The anatomy of a DQG certificate for the thiocyanate ion (NCS⁻) with C–N at 1.7 Å, (8e, 8o)

The model geometry is linear, with these bond lengths in Å: C–S 1.66; C–N 1.18. From there C–N is set to 1.7 Å, the pieces moving rigidly. H is the Coulomb Hamiltonian of 8 electrons in the 8 natural orbitals of a ¹A₁ CASSCF/cc-pVDZ solution, with 11 inner orbitals (7 a₁, 2 b₁, 2 b₂) kept full. This finite model is defined by its integrals in double precision, and its lower bounds say nothing about the continuum.

Orbitals (C2v labels; main atomic weights):
1 (a₁): σ(C–S); S 3p 46%, C 2s 35%
2 (a₁): σ(C–N); N 2p 47%, C 2p 28%
3 (b₁), 4 (b₂): π(C–N); N 2p 65%, C 2p 33%
5 (b₁), 6 (b₂): π*(C–S, C–N); C 2p 55%, N 2p 35%
7 (a₁): σ*(C–N); N 2p 50%, C 2s 25%
8 (a₁): σ*(C–S); S 3p 42%, C 2p 31%

The determinant Φ with occupations |22220000⟩ lies at −489.6186 hartree. E is H's lowest singlet eigenvalue, in millihartree (mEh) from there, and −E will be called the correlation energy. Which spin and symmetry blocks of the D, Q and G conditions carry the lower bound, and which squares hold its slack?

Energy bounds are rounded outwards (lower ones down, upper ones up). The gaps and percentages that follow come from the printed numbers, except the channels' shares in Φ and Ψ, which are rounded to add up to 100%.

⟨H⟩ is linear in the one- and two-electron density matrices (the moments), so its minimum under conditions that every state obeys is a lower bound, here certified in interval arithmetic. The minimizing moments are called the optimum. With annihilators a, occupations n = a†a and their total N, ⟨B†B⟩ ≥ 0 for any linear combination B of monomials aa (D), a†a† (Q) or a†a (G). For aaa (T1) or a†aa (T2), the three-electron terms cancel in ⟨B†B + BB†⟩ ≥ 0. T2′ is ⟨B†B + CC†⟩ ≥ 0, where C is of type a†aa and B adds single annihilators to it. The moments are spin-invariant, and obey the sum rules ⟨X(N − 8)⟩ = ⟨XS_z⟩ = 0 for X = 1 or a†a. So the 8 electrons form 10 singlet and 18 triplet pairs, as do the 8 holes. The singlet operators are P(p,q) = (a_p↑a_q↓ + a_q↑a_p↓)/√2, P(p,p) = a_p↑a_p↓ and C(p,q) = (a†_p↑a_q↑ + a†_p↓a_q↓)/√2, and the triplets are represented by R(p,q) = a_p↑a_q↑ and M(p,q) = a†_p↑a_q↓. Each condition thus splits into a singlet and a triplet channel, which are matrices with a row for each operator.

Full CI (492 ¹A₁ functions) gives a state Ψ with the leading weights |22220000⟩ 0.809, |22200200⟩ 0.036, |22022000⟩ 0.036, |22111100⟩ 0.034, |21210110⟩ 0.019, |21121010⟩ 0.019 and occupations 1.980, 1.916, 1.840, 1.840, 0.161, 0.161, 0.086, 0.017. Ψ proves E ≤ −224.41 and is numerically exact, so a lower bound's gap to that is its own slack. DQG gives E ≥ −250.9 in 0.1 s, a gap of 26.49 mEh, or 12% of the correlation energy.

The multipliers found write H − L = Σ w B†B, with L the bound and w ≥ 0 in mEh, up to the sum rules and the spin average. So in Φ the squares add up to −L = 250.9 mEh. These are the largest, with the leading terms of each normalized B (all such details are uncertified).
block | terms of B that annihilate Φ | its other terms | w | ⟨B†B⟩ in Φ | product
G singlet A₁ | 0.49 C(2,7) + 0.38 C(3,5) + 0.38 C(4,6) + … | −0.34 C(1,1) + 0.22 C(5,3) + 0.22 C(6,4) + 0.16 C(7,2) + 0.15 C(3,3) + … | 1391 | 0.12 | 167
G singlet A₁ | 0.63 C(1,8) − 0.37 C(2,7) + 0.25 C(1,2) + … | −0.29 C(1,1) + 0.18 C(2,2) − 0.11 C(5,3) − 0.11 C(6,4) − 0.07 C(7,2) + … | 354 | 0.031 | 11.0
G triplet A₁ | 0.70 M(2,7) + 0.36 M(3,5) + 0.36 M(4,6) + … | −0.15 M(5,3) − 0.15 M(6,4) − 0.14 M(7,2) + … | 164 | 0.064 | 10.5
Q singlet A₁ | 0.75 P†(1,1) + 0.38 P†(1,2) + 0.32 P†(2,2) + … | 0.11 P†(5,5) + 0.11 P†(6,6) + 0.07 P†(7,7) + 0.06 P†(8,8) | 306 | 0.032 | 9.79
That is 79% of the sum.

In Ψ they add up to the gap, and the bound would be exact if every B annihilated Ψ. These are the largest there.
block | terms of B that annihilate Φ | its other terms | w | ⟨B†B⟩ in Ψ | product
G singlet A₁ | 0.49 C(2,7) + 0.38 C(3,5) + 0.38 C(4,6) + … | −0.34 C(1,1) + 0.22 C(5,3) + 0.22 C(6,4) + 0.16 C(7,2) + 0.15 C(3,3) + … | 1391 | 0.0035 | 4.87
G triplet A₁ | 0.53 M(1,1) + 0.49 M(1,2) − 0.36 M(8,8) + … | 0.07 M(5,3) + 0.07 M(6,4) + 0.05 M(7,2) + … | 340 | 0.0049 | 1.67
Q singlet A₁ | 0.75 P†(1,1) + 0.38 P†(1,2) + 0.32 P†(2,2) + … | 0.11 P†(5,5) + 0.11 P†(6,6) + 0.07 P†(7,7) + 0.06 P†(8,8) | 306 | 0.0049 | 1.50
G singlet B₂ | 0.51 C(2,6) − 0.43 C(1,4) + 0.35 C(1,6) + … | 0.06 C(6,1) + 0.05 C(7,4) + 0.04 C(6,2) + 0.03 C(8,4) | 239 | 0.0060 | 1.43
That is 36% of the sum.

Each channel's share of those two sums, over all its squares before rounding, and the bound without it:
channel | rows | in Φ | in Ψ | E ≥ without it | factor on the gap
D singlet | 36 | 4% | 5% | −255.3 | ×1.17
D triplet | 28 | < 1% | 2% | −251.4 | ×1.02
Q singlet | 36 | 7% | 11% | −259.8 | ×1.34
Q triplet | 28 | < 1% | 4% | −251.3 | ×1.02
G singlet | 64 | 78% | 60% | −1518 | ×48.8
G triplet | 64 | 11% | 18% | −262.9 | ×1.45

Without the G singlet, the optimum violates G, for example on orbitals 3, 4 [π(C–N)] and 5, 6 [π*(C–S, C–N)]. Take B₁ = a†₆↑a₄↑, B₂ = a†₃↑a₅↑ and B₃ = a†₃↓a₅↓.
rounded mean of | Ψ | optimum
B₁†B₁ = n₄↑(1−n₆↑) = n₄↑ − n₄↑n₆↑ | 0.911 | 0.605
B₂†B₂ = (1−n₃↑)n₅↑ = n₅↑ − n₃↑n₅↑ | 0.071 | 0.251
B₃†B₃ = (1−n₃↓)n₅↓ = n₅↓ − n₃↓n₅↓ | 0.071 | 0.251
B₁†B₂ = a†₄↑a₆↑a†₃↑a₅↑ = a†₃↑a†₄↑a₆↑a₅↑ | −0.044 | −0.460
B₁†B₃ = a†₄↑a₆↑a†₃↓a₅↓ = a†₃↓a†₄↑a₆↑a₅↓ | −0.111 | −0.437
B₂†B₃ = a†₅↑a₃↑a†₃↓a₅↓ = −a†₃↓a†₅↑a₅↓a₃↑ | 0.016 | −0.008
For B = B₁ + B₂ + B₃, the last column gives ⟨B†B⟩ = 0.605 + 0.251 + 0.251 − 2×0.460 − 2×0.437 − 2×0.008 = −0.703, against 0.775 in Ψ.

Without the G triplet, the optimum violates G, for example on orbitals 2 [σ(C–N)], 3 [π(C–N)] and 6 [π*(C–S, C–N)]. Take B₁ = a†₃↑a₃↓, B₂ = a†₂↑a₂↓ and B₃ = a†₆↑a₆↓.
rounded mean of | Ψ | optimum
B₁†B₁ = (1−n₃↑)n₃↓ = n₃↓ − n₃↑n₃↓ | 0.031 | 0.019
B₂†B₂ = (1−n₂↑)n₂↓ = n₂↓ − n₂↑n₂↓ | 0.026 | 0.018
B₃†B₃ = (1−n₆↑)n₆↓ = n₆↓ − n₆↑n₆↓ | 0.031 | 0.016
B₁†B₂ = a†₃↓a₃↑a†₂↑a₂↓ = a†₂↑a†₃↓a₃↑a₂↓ | −0.009 | −0.013
B₁†B₃ = a†₃↓a₃↑a†₆↑a₆↓ = a†₃↓a†₆↑a₆↓a₃↑ | 0.005 | 0.021
B₂†B₃ = a†₂↓a₂↑a†₆↑a₆↓ = a†₂↓a†₆↑a₆↓a₂↑ | 0.004 | 0.012
For B = B₁ + B₂ − B₃, the last column gives ⟨B†B⟩ = 0.019 + 0.018 + 0.016 − 2×0.013 − 2×0.021 − 2×0.012 = −0.039, against 0.052 in Ψ.

Without the Q singlet, the optimum violates Q, for example on orbitals 3 [π(C–N)] and 5 [π*(C–S, C–N)]. Take B₁ = a†₅↑a†₅↓ and B₂ = a†₃↑a†₃↓.
rounded mean of | Ψ | optimum
B₁†B₁ = (1−n₅↑)(1−n₅↓) = 1 − n₅↑ − n₅↓ + n₅↑n₅↓ | 0.889 | 0.889
B₂†B₂ = (1−n₃↑)(1−n₃↓) = 1 − n₃↑ − n₃↓ + n₃↑n₃↓ | 0.049 | 0.038
B₁†B₂ = a₅↓a₅↑a†₃↑a†₃↓ = a†₃↑a†₃↓a₅↓a₅↑ | −0.197 | −0.220
In the last column the cross term's size exceeds the Cauchy–Schwarz limit √(0.889×0.038) = 0.184. For B = B₁ + 4B₂, ⟨B†B⟩ = 0.889 + 16×0.038 − 8×0.220 = −0.263, against 0.097 in Ψ.

Without the D singlet, the optimum violates D, for example on orbitals 3 [π(C–N)], 5 [π*(C–S, C–N)] and 8 [σ*(C–S)]. Take B₁ = a₃↓a₃↑, B₂ = a₅↓a₅↑ and B₃ = a₈↓a₈↑.
rounded mean of | Ψ | optimum
B₁†B₁ = n₃↑n₃↓ | 0.889 | 0.883
B₂†B₂ = n₅↑n₅↓ | 0.049 | 0.048
B₃†B₃ = n₈↑n₈↓ | 0.006 | 0.011
B₁†B₂ = a†₃↑a†₃↓a₅↓a₅↑ | −0.197 | −0.216
B₁†B₃ = a†₃↑a†₃↓a₈↓a₈↑ | −0.001 | −0.013
B₂†B₃ = a†₅↑a†₅↓a₈↓a₈↑ | 0.001 | −0.015
For B = B₁ + 3B₂ + 2B₃, the last column gives ⟨B†B⟩ = 0.883 + 9×0.048 + 4×0.011 − 6×0.216 − 4×0.013 − 12×0.015 = −0.169, against 0.180 in Ψ.

Dropping a single symmetry block of G gives these lower bounds, and factors on the gap.
symmetry | rows | singlet | triplet
A₁ | 24 | −1516 (×48.8) | −262.3 (×1.43)
A₂ | 8 | −254.4 (×1.13) | −251.3 (×1.02)
B₁ | 16 | −260.7 (×1.37) | −250.9 (×1.00)
B₂ | 16 | −260.7 (×1.37) | −250.9 (×1.00)

Adding three-index channels to DQG, one at a time:
added | rows | E ≥ | gap closed | seconds
T1 doublet | 168 | −238.69 | 46% | 0.2
T1 quartet | 56 | −248.4 | 9.4% | 0.1
T2′ doublet | 520 | −228.16 | 86% | 1.0
T2′ quartet | 224 | −239.38 | 43% | 0.2
all four | 968 | −228.16 | 86% | 1.4